Ising model on the checkerboard lattice, with J₁, J₂, J₂′, J₅ and J₅′

The infinite checkerboard lattice consists of the integer points (x, y) with x + y odd, with metric R² = x² + y². Only symmetries that also keep the grid of points with x and y both even count. Each site has a spin σ = ±1, and H = Σ J σᵢσⱼ, counting each pair once, with couplings labelled by symmetry class.

class | R² | example | pairs per site
1 | 2 | (1,0) to (0,1) | 2
2 | 4 | (−1,0) to (1,0) | 1
2′ | 4 | (0,1) to (2,1) | 1
5 | 16 | (−3,0) to (1,0) | 1
5′ | 16 | (0,1) to (4,1) | 1

Bound the ground-state energy per site, E₀, for (J₁, J₂, J₂′, J₅, J₅′) = (4, 3, 1, −1, 1), (3, 1, 2, 1, −1), (−3, 2, 2, 3, 1), (3, 1, 1, 1, 1), (−3, 2, 2, −1, −1), (4, −1, −1, 1, −1), (4, 1, 4, −3, 2) and (5, −5, 5, −2, 5).

With spatial averages C = ⟨σᵢσⱼ⟩, the energy per site is E = 2J₁C₁ + J₂C₂ + J₂′C₂′ + J₅C₅ + J₅′C₅′. An inequality that holds in every state of a small cluster can be averaged over all the cluster's symmetry images. That makes it a linear constraint on these moments in any configuration, periodic or not. Below, a, b, c, … are the values on a cluster's sites, in order, and brackets give the classes of their pairs. Each step adds a constraint that the last optimum violates, and minimizes E again. The steps were picked from a wider search, with the final certificate known.

For (4, 3, 1, −1, 1), E = 8C₁ + 3C₂ + C₂′ − C₅ + C₅′. Term by term, E ≥ −14 at the moments (C₁, C₂, C₂′, C₅, C₅′) = (−1, −1, −1, 1, −1).
On the right triangle a (−1,0), b (1,0), c (0,1) [ac, bc in class 1; ab in 2], ⟨(a+b+c)²⟩ = 3 + 4C₁ + 2C₂ ≥ 1, as the sum is odd, so L₁ = 1 + 2C₁ + C₂ ≥ 0. It was −2 at the last optimum; now linear programming gives E ≥ −8 at (−1, 1, −1, 1, −1).
On the right triangle a (1,0), b (0,1), c (2,1) [ab, ac in 1; bc in 2′], (a+b+c)² ≥ 1 gives L₂ = 1 + 2C₁ + C₂′ ≥ 0. It was −2; now E ≥ −6 at (−1, 1, 1, 1, −1).
On the parallelogram a (3,0), b (−1,0), c (0,1), d (4,1) [bc, da in 1; ab in 5; cd in 5′], one of a = b, b ≠ c, c ≠ d, d ≠ a must fail. Their failure rates obey (1 − C₅)/2 + 2(1 + C₁)/2 + (1 + C₅′)/2 ≥ 1, or L₃ = 2 + 2C₁ − C₅ + C₅′ ≥ 0. It was −2, but (0, −1, −1, 1, −1) still reaches −6.
On (−2,1), (0,1), (2,1) [ab, bc in 2′; ac in 5′], (a+b+c)² ≥ 1 gives L₄ = 1 + 2C₂′ + C₅′ ≥ 0. It was −2; now E ≥ −16/3 at (−1/3, −1/3, −1/3, 1, −1/3).
On a (1,−2), b (0,−1), c (−1,0), d (1,0), e (3,0), f (0,1), g (1,2) [ab, bc, bd, cf, df, fg in 1; bf, cd, de in 2; ad, dg in 2′; ac, ae, cg, eg in a further class 3, with R² = 8; af, be, bg, ef in a further class 4, with R² = 10; ce in 5; ag in 5′], ⟨(a+b+c+d−e+f+g)²⟩ = 7 + 12C₁ + 2C₂ + 4C₂′ − 2C₅ + 2C₅′ ≥ 1, so L₅ = 3 + 6C₁ + C₂ + 2C₂′ − C₅ + C₅′ ≥ 0. It was −4/3; now E ≥ −5 at (0, −1, 0, 1, −1).
The certificate is E + 5 = (5/2)L₁ + (1/2)L₅ + (1/2)(1 − C₅) + (1/2)(1 + C₅′), in which no term is negative. From above, a search of periodic cells suggests σ = −1 only at (−1,−2), (3,−2), (−2,−1), (4,−1), (1,0), (5,0), (0,1), (2,1), (1,2), (5,2), (−2,3), (4,3), (−1,4), (3,4), (0,5), (2,5), with periods (8,0), (0,8) (32-site 4×4 cell). Per cell 32 of 64, 32 of 32, 16 of 32, 0 of 32 and 32 of 32 pairs are antiparallel, which matches the optimum, so E₀ = −5.
Relative to the ordering energy (a uniformly random configuration’s energy minus this one’s), 5, the gap went 180%, 60%, 20%, 20%, 6.7%, 0, and dropping one constraint reopens it to 60% (L₁) or 6.7% (L₅). For general couplings the multipliers are (2J₂ − J₂′)/2 on L₁, J₁ − J₂ − J₂′ on L₃, J₂′/2 on L₅, (2J₂ + J₂′ − 2J₁ − 2J₅)/2 on (1 − C₅) and (2J₂ + J₂′ + 2J₅′ − 2J₁)/2 on (1 + C₅′). Varying J₂′ alone, the proof holds for 0 ≤ J₂′ ≤ 1. Below 0 the structure is beaten by σ = −1 only where x ≡ 0 mod 2 (2-site cell), with moments (−1, 1, 1, 1, 1).

For (3, 1, 2, 1, −1), E = 6C₁ + C₂ + 2C₂′ + C₅ − C₅′. With L₁ to L₅, E ≥ −5 at (−1, 1, 1, −1, 1).
On the parallelogram a (0,1), b (4,1), c (3,0), d (−1,0) [bc, da in 1; cd in 5; ab in 5′], one of a = b, b ≠ c, c ≠ d, d ≠ a must fail. Their failure rates obey (1 − C₅′)/2 + 2(1 + C₁)/2 + (1 + C₅)/2 ≥ 1, or L₆ = 2 + 2C₁ + C₅ − C₅′ ≥ 0. It was −2, but (0, −1, −1, −1, 1) still reaches −5.
On (−1,0), (1,0), (3,0) [ab, bc in 2; ac in 5], (a+b+c)² ≥ 1 gives L₇ = 1 + 2C₂ + C₅ ≥ 0. It was −2; now E ≥ −13/3 at (−1/3, −1/3, −1/3, −1/3, 1).
On a (1,−2), b (−1,0), c (1,0), d (3,0), e (0,1), f (2,1), g (1,2) [be, ce, cf, df, eg, fg in 1; bc, cd in 2; ac, cg, ef in 2′; ab, ad, bg, dg in 3; ae, af, bf, de in 4; bd in 5; ag in 5′], ⟨(b+c+d+e+f+g−a)²⟩ = 7 + 12C₁ + 4C₂ + 2C₂′ + 2C₅ − 2C₅′ ≥ 1, so L₈ = 3 + 6C₁ + 2C₂ + C₂′ + C₅ − C₅′ ≥ 0. It was −4/3; now E ≥ −4 at (0, 0, −1, −1, 1).
The certificate is E + 4 = (3/2)L₂ + (1/2)L₈ + (1/2)(1 + C₅) + (1/2)(1 − C₅′). Take σ = −1 only at (3,−2), (5,−2), (0,−1), (4,−1), (−1,0), (1,0), (0,1), (4,1), (3,2), (5,2), (−2,3), (2,3), (−1,4), (1,4), (−2,5), (2,5), with periods (8,0), (0,8) (32-site 4×4 cell). Per cell 32 of 64, 16 of 32, 32 of 32, 32 of 32 and 0 of 32 pairs are antiparallel, which matches the optimum, so E₀ = −4.
Relative to the ordering energy, 4, the gap went 25%, 25%, 8.3%, 0, and dropping one constraint reopens it to 25% (L₂) or 8.3% (L₈). The simpler choice of σ = −1 only where x ≡ 0 mod 2 (2-site cell) has moments (−1, 1, 1, 1, 1), so the certificate's nonzero term is 1 + C₅ = 2, and it lies (1/2)·2 = 1 above the lower bound.

For (−3, 2, 2, 3, 1), E = −6C₁ + 2C₂ + 2C₂′ + 3C₅ + C₅′. With L₁ to L₈, E ≥ −10 at (1, 0, −1, −1, 1).
On the sites of L₁, (a+b−c)² ≥ 1 gives L₉ = 1 − 2C₁ + C₂ ≥ 0. It was −1; now E ≥ −8 at (1, 1, −1, −1, 1).
On the sites of L₇, (a−b+c)² ≥ 1 gives L₁₀ = 1 − 2C₂ + C₅ ≥ 0. It was −2; now E ≥ −7 at (1/2, 0, −1, −1, 1).
The certificate is E + 7 = L₄ + 3L₉ + (1/2)L₁₀ + (5/2)(1 + C₅). Take σ = −1 only where x − y ≡ 1, 3 mod 8 (8-site cell). Per cell 4 of 16, 4 of 8, 4 of 8, 8 of 8 and 8 of 8 pairs are antiparallel, and the moments are (1/2, 0, 0, −1, −1), so E₀ = −7.
Relative to the ordering energy, 7, the gap went 43%, 14%, 0, and dropping one constraint reopens it to 29% (L₄), 43% (L₉) or 14% (L₁₀). The simpler choice of σ = −1 only where x − y ≡ 1 mod 4 (4-site √2×√2 cell) has moments (0, −1, −1, 1, 1), so the certificate's nonzero terms are L₁₀ = 4 and 1 + C₅ = 2, and it lies (1/2)·4 + (5/2)·2 = 7 above the lower bound.

For (3, 1, 1, 1, 1), E = 6C₁ + C₂ + C₂′ + C₅ + C₅′. With L₁ to L₁₀, E ≥ −5 at (−1/2, 0, 0, −1, −1).
The certificate is E + 5 = 2L₁ + L₂ + (1/2)L₁₀ + (1/2)(1 + C₅) + (1 + C₅′). Take σ = −1 only where 3x + y ≡ 1, 3 mod 8 (8-site cell). Per cell 12 of 16, 4 of 8, 4 of 8, 8 of 8 and 8 of 8 pairs are antiparallel, which matches the optimum, so E₀ = −5.
Relative to the ordering energy, 5, dropping one constraint reopens the gap to 4.0% (L₁) or 20% (L₁₀). Dropping just L₂ costs nothing. As C₂ = −(1/2)L₁₀ + (1/2)(1 + C₅), any configuration within ε of E₀ has −ε ≤ C₂ ≤ ε.

For (−3, 2, 2, −1, −1), E = −6C₁ + 2C₂ + 2C₂′ − C₅ − C₅′. With L₁ to L₁₀, E ≥ −8 at (1, 1, −1, 1, 1).
On the sites of L₂, (b+c−a)² ≥ 1 gives L₁₁ = 1 − 2C₁ + C₂′ ≥ 0. It was −2; now E ≥ −6 at (0, −1, −1, 1, 1).
The certificate is E + 6 = 2L₉ + L₁₁ + (1 + C₂′) + (1 − C₅) + (1 − C₅′). Take σ = −1 only where x − y ≡ 1 mod 4 (4-site √2×√2 cell). Per cell 4 of 8, 4 of 4, 4 of 4, 0 of 4 and 0 of 4 pairs are antiparallel, which matches the optimum, so E₀ = −6.
Relative to the ordering energy, 6, the gap went 33%, 0, and dropping one constraint reopens it to 33% (L₉) or 33% (L₁₁). For general couplings the multipliers are J₂ on L₉, −J₁ − J₂ on L₁₁, J₁ + J₂ + J₂′ on (1 + C₂′), −J₅ on (1 − C₅) and −J₅′ on (1 − C₅′). Varying J₂ alone, the proof holds for 1 ≤ J₂ ≤ 3. Below 1 the structure is beaten by σ = +1 everywhere, with moments (1, 1, 1, 1, 1).

For (4, −1, −1, 1, −1), E = 8C₁ − C₂ − C₂′ + C₅ − C₅′. With L₁ to L₁₁, E ≥ −10 at (−1, 1, 1, 1, 1).
The certificate is E + 10 = (1/2)L₆ + (1/2)L₁₀ + 7(1 + C₁) + (1 − C₂′) + (1/2)(1 − C₅′). Take σ = −1 only where x ≡ 0 mod 2 (2-site cell). Per cell 4 of 4, 0 of 2, 0 of 2, 0 of 2 and 0 of 2 pairs are antiparallel, which matches the optimum, so E₀ = −10.
As C₂ = 1 + (1/2)L₆ − (1/2)L₁₀ − (1 + C₁) − (1/2)(1 − C₅′), and C₂ ≤ 1 always, any configuration within ε of E₀ has 1 − ε ≤ C₂ ≤ 1.

For (4, 1, 4, −3, 2), E = 8C₁ + C₂ + 4C₂′ − 3C₅ + 2C₅′. With L₁ to L₁₁, E ≥ −20/3 at (−1/3, 1, −1/3, 1, −1/3).
On (−3,0), (1,0), (0,1) [bc in 1; ac in 4; ab in 5], (b+c−a)² ≥ 1 gives 1 + C₁ − C₅ − C₄ ≥ 0. On a (1,0), b (−2,1), c (0,1), d (2,1), e (1,2) [ac, ad, ce, de in 1; ae, bc, cd in 2′; ab, be in 4; bd in 5′], ⟨(a+b+c+d+e)²⟩ = 5 + 8C₁ + 6C₂′ + 2C₅′ + 4C₄ ≥ 1, so 2 + 4C₁ + 3C₂′ + C₅′ + 2C₄ ≥ 0. Adding these two with weights 2 and 1 cancels C₄ and leaves L₁₂ = 4 + 6C₁ + 3C₂′ − 2C₅ + C₅′ ≥ 0. It was −4/3; now E ≥ −44/7 at (−1/7, −1/7, −1/7, 1, −5/7).
On (−3,0), (1,0), (0,1) [bc in 1; ac in 4; ab in 5], (b+c−a)² ≥ 1 gives 1 + C₁ − C₅ − C₄ ≥ 0. On (−3,0), (1,0), (0,3) [bc in 4; ab in 5; ac in a further class 6, with R² = 18], (b+c−a)² ≥ 1 gives 1 − C₅ + C₄ − C₆ ≥ 0. On a (1,−2), b (1,0), c (0,1), d (4,1), e (1,2) [bc, ce in 1; ab, be in 2′; ac, bd, de in 4; ae, cd in 5′; ad in 6], ⟨(a+b+c+d+e)²⟩ = 5 + 4C₁ + 4C₂′ + 4C₅′ + 6C₄ + 2C₆ ≥ 1, so 2 + 2C₁ + 2C₂′ + 2C₅′ + 3C₄ + C₆ ≥ 0. Adding these three with weights 4, 1 and 1 cancels C₄ and C₆ and leaves L₁₃ = 7 + 6C₁ + 2C₂′ − 5C₅ + 2C₅′ ≥ 0. It was −4/7; now E ≥ −56/9 at (−1/9, −1/3, −1/3, 1, −1/3).
The certificate is E + 56/9 = (5/9)L₄ + L₅ + (2/9)L₁₂ + (1/9)L₁₃ + (1 − C₅). Take σ = −1 only at (−3,−4), (1,−4), (5,−4), (0,−3), (6,−3), (−1,−2), (3,−2), (7,−2), (−2,−1), (4,−1), (−3,0), (−1,0), (1,0), (3,0), (5,0), (7,0), (0,1), (6,1), (−3,2), (1,2), (5,2), (−2,3), (4,3), (−1,4), (3,4), (7,4), (0,5), (6,5), (−3,6), (−1,6), (1,6), (3,6), (5,6), (7,6), (−2,7), (4,7), with periods (12,0), (0,12) (72-site 6×6 cell). Per cell 80 of 144, 48 of 72, 48 of 72, 0 of 72 and 48 of 72 pairs are antiparallel, which matches the optimum, so E₀ = −56/9.
Relative to the ordering energy, 56/9, the gap went 7.1%, 1.0%, 0, and dropping one constraint reopens it to 11% (L₄), 7.1% (L₅), 2.9% (L₁₂) or 1.0% (L₁₃). For general couplings the multipliers are (3J₂ + 3J₂′ + 3J₅′ − 4J₁)/9 on L₄, J₂ on L₅, (2J₁ − 6J₂ + 3J₂′ − 6J₅′)/9 on L₁₂, (J₁ − 3J₂ − 3J₂′ + 6J₅′)/9 on L₁₃ and 2J₂ + J₂′ − J₁ − J₅ − 2J₅′ on (1 − C₅). Varying J₂′ alone, the proof holds for 10/3 ≤ J₂′ ≤ 13/3. Above 13/3 the structure is beaten by σ = −1 only where x − y ≡ 1 mod 4 (4-site √2×√2 cell), with moments (0, −1, −1, 1, 1).

For (5, −5, 5, −2, 5), E = 10C₁ − 5C₂ + 5C₂′ − 2C₅ + 5C₅′. With L₁ to L₁₃, E ≥ −38/3 at (−2/9, 8/9, −1/9, 7/9, −7/9).
On (1,0), (3,0), (0,1) [ac in 1; ab in 2; bc in 4], (a−b+c)² ≥ 1 gives 1 + C₁ − C₂ − C₄ ≥ 0. On (1,0), (3,0), (0,3) [ab in 2; ac in 4; bc in 6], (a−b+c)² ≥ 1 gives 1 − C₂ + C₄ − C₆ ≥ 0. On a (1,−2), b (1,0), c (0,1), d (4,1), e (1,2) [bc, ce in 1; ab, be in 2′; ac, bd, de in 4; ae, cd in 5′; ad in 6], ⟨(a+b+c+d+e)²⟩ = 5 + 4C₁ + 4C₂′ + 4C₅′ + 6C₄ + 2C₆ ≥ 1, so 2 + 2C₁ + 2C₂′ + 2C₅′ + 3C₄ + C₆ ≥ 0. Adding these three with weights 4, 1 and 1 cancels C₄ and C₆ and leaves L₁₄ = 7 + 6C₁ − 5C₂ + 2C₂′ + 2C₅′ ≥ 0. It was −5/9; now E ≥ −109/9 at (−2/9, 7/9, −1/9, 7/9, −7/9).
On a (−1,−2), b (1,−2), c (3,−2), d (−2,−1), e (0,−1), f (2,−1), g (4,−1), k (−1,0), l (1,0), m (3,0), o (−2,1), p (0,1), r (2,1), s (4,1), t (−1,2), u (1,2), v (3,2), add these lines, whose means follow the arrows:
  3(be + bf + pu + ru) + 2(el + fl + lp + lr) + ad + cg + dk + gm + ko + ms + ot + sv → 28C₁
  −(ab + bc + do + ep + fr + gs + tu + uv) − 2(kl + lm) → −12C₂
  3(ef + pr) + 2(bl + lu) + de + fg + op + rs → 14C₂′
  2(bu + df + eg + or + ps) → 10C₅′
Over 2¹⁷ states the least sum is −24, so L₁₅ = 12 + 14C₁ − 6C₂ + 7C₂′ + 5C₅′ ≥ 0. It was −4/9; now E ≥ −157/13 at (−2/13, 11/13, −1/13, 11/13, −11/13).
The certificate is E + 157/13 = (35/26)L₃ + (31/26)L₄ + (17/130)L₁₃ + (59/65)L₁₄ + (1/13)L₁₅. Take σ = −1 only at (−1,−2), (1,−2), (3,−2), (5,−2), (−2,−1), (0,−1), (−1,0), (1,0), (3,0), (5,0), (−2,1), (0,1), (−2,3), (0,3), (−2,5), (0,5), with periods (8,0), (0,8) (32-site 4×4 cell). Per cell 32 of 64, 0 of 32, 16 of 32, 0 of 32 and 32 of 32 pairs are antiparallel, and the moments are (0, 1, 0, 1, −1), so −157/13 ≤ E₀ ≤ −12. The gap, (1/13)·1 = 1/13, comes from L₁₅ = 1. The search did not close it.
Relative to the ordering energy, 12, the gap went 5.6%, 0.93%, 0.64%, and dropping one constraint widens it to 2.0% (L₃), 6.0% (L₄), 1.2% (L₁₃), 2.6% (L₁₄) or 0.93% (L₁₅). The simpler choice of σ = −1 only where 3x + y ≡ 1, 3 mod 8 (8-site cell) has moments (−1/2, 0, 0, −1, −1), so the certificate's nonzero terms are L₃ = 1, L₁₃ = 7 and L₁₄ = 2, and it lies (35/26)·1 + (17/130)·7 + (59/65)·2 = 53/13 above the lower bound.

The searches whose results were kept took 1 s.